A trapped atom with Weyl spin–orbit coupling

A spin-½ particle in three continuum dimensions has H = ½p² + ½r² + 0.75σ·p + 0.1σ·L, with Pauli matrices σ and ħ = m = 1. Enclose E, the lowest level of total angular momentum J = 3/2.

Bounds, including intermediate ones, are rounded outwards (lower ones down, upper ones up). Relative gaps and percentages come from the printed numbers.

The oscillator states (n, ℓ) in this sector have ℓ = 1 or 2, and energy 2n + ℓ + 3/2. On them σ·L = 1 and −3. The term in σ·p joins (n, 1) to (n, 2), with the squared element 0.5625(n + 5/2), and (n, 2) to (n + 1, 1), with 0.5625(n + 1). The sector is a chain with energies aᵢ and bonds bᵢ from i to i + 1:
i | n, ℓ | aᵢ | bᵢ²
0 | 0, 1 | 2.6 | 45/32
1 | 0, 2 | 3.2 | 0.5625
2 | 1, 1 | 4.6 | 63/32
3 | 1, 2 | 5.2 | 1.125
4 | 2, 1 | 6.6 | 81/32
5 | 2, 2 | 7.2 | 1.6875
6 | 3, 1 | 8.6 | 99/32
7 | 3, 2 | 9.2 | 2.25

Cutting the chain gives upper bounds. For lower bounds, Cauchy–Schwarz trades each bond b of the tail for shifts −w and −b²/w of its two sites. If the tail then stays above ε, there are at most as many levels below ε as negative pivots dᵢ = aᵢ − ε − bᵢ²/dᵢ₊₁.

Keep 3 sites, with w alternating between 0.6 and 0.29 from b₂ on. Site 3 becomes 5.2 − 0.29 − (63/32)/0.6 ≥ 1.628, and site 4 becomes 6.6 − 0.6 − 1.125/0.29 ≥ 2.120. Every two sites these rise by 1.1 and 0.060. At ε = 1.583:
  d₂ = 3.017 − 0.6 ≈ 2.417
  d₁ = 1.617 − 0.5625/2.417 ≈ 1.3843
  d₀ = 1.017 − (45/32)/1.3843 ≈ 0.0011
With no negative pivots, E ≥ 1.583. The plain cut at ε = 1.603 has
  d₂ = 2.997
  d₁ = 1.597 − 0.5625/2.997 ≈ 1.40931
  d₀ = 0.997 − (45/32)/1.40931 ≈ −0.00083
With one negative pivot, E ≤ 1.603.

Keep 6 sites, with w alternating between 0.29 and 0.43 from b₅ on. Site 6 becomes 8.6 − 0.43 − 1.6875/0.29 ≥ 2.3510344, and site 7 becomes 9.2 − 0.29 − (99/32)/0.43 ≥ 1.7152325. Every two sites these rise by 0.060 and 0.69. At ε = 1.5842248:
  d₅ = 5.6157752 − 0.29 ≈ 5.325775
  d₄ = 5.0157752 − (81/32)/5.325775 ≈ 4.540492
  d₃ = 3.6157752 − 1.125/4.540492 ≈ 3.3680047
  d₂ = 3.0157752 − (63/32)/3.3680047 ≈ 2.4312303
  d₁ = 1.6157752 − 0.5625/2.4312303 ≈ 1.38441086
  d₀ = 1.0157752 − (45/32)/1.38441086 ≈ 0.00000016
With no negative pivots, E ≥ 1.5842248. The plain cut at ε = 1.5842338 has
  d₅ = 5.6157662
  d₄ = 5.0157662 − (81/32)/5.615766 ≈ 4.565026
  d₃ = 3.6157662 − 1.125/4.565026 ≈ 3.3693273
  d₂ = 3.0157662 − (63/32)/3.3693273 ≈ 2.43145075
  d₁ = 1.6157662 − 0.5625/2.43145075 ≈ 1.384422834
  d₀ = 1.0157662 − (45/32)/1.384422834 ≈ −0.000000057
With one negative pivot, E ≤ 1.5842338.

In exact arithmetic, with gaps relative to the oscillator energy 1:
sites | first w | lower | upper | relative gap | seconds
1 | 1.1 | 1.4 | 2.7 | 1.3 | 0.03
2 | 0.29 | 1.55 | 1.68 | 0.13 | 0.03
3 | 0.6 | 1.583 | 1.603 | 0.020 | 0.03
4 | 0.29 | 1.5839 | 1.5858 | 0.0019 | 0.03
5 | 0.48 | 1.58422 | 1.58439 | 1.7e-4 | 0.03
6 | 0.29 | 1.5842248 | 1.5842338 | 9.0e-6 | 0.04
8 | 0.29 | 1.584225984 | 1.584226005 | 2.1e-8 | 0.04

The eigenstate's weights on sites 0 to 5 are about 0.55054, 0.40395, 0.03844, 0.00667, 3.6e-4 and 3.2e-5 (uncertified). Second-order perturbation theory from site 0 gives 2.6 − (45/32)/0.6 ≈ 0.256, which is below the best lower bound by 133% of 1.

The lowest level at four values of J:
J | without σ·p | lower | upper
1/2 | 1.5 | 0.81606 | 0.81607
3/2 | 2.6 | 1.58422 | 1.58423
5/2 | 3.7 | 2.38519 | 2.38520
7/2 | 4.8 | 3.20585 | 3.20586
Of these, J = 1/2 is the lowest.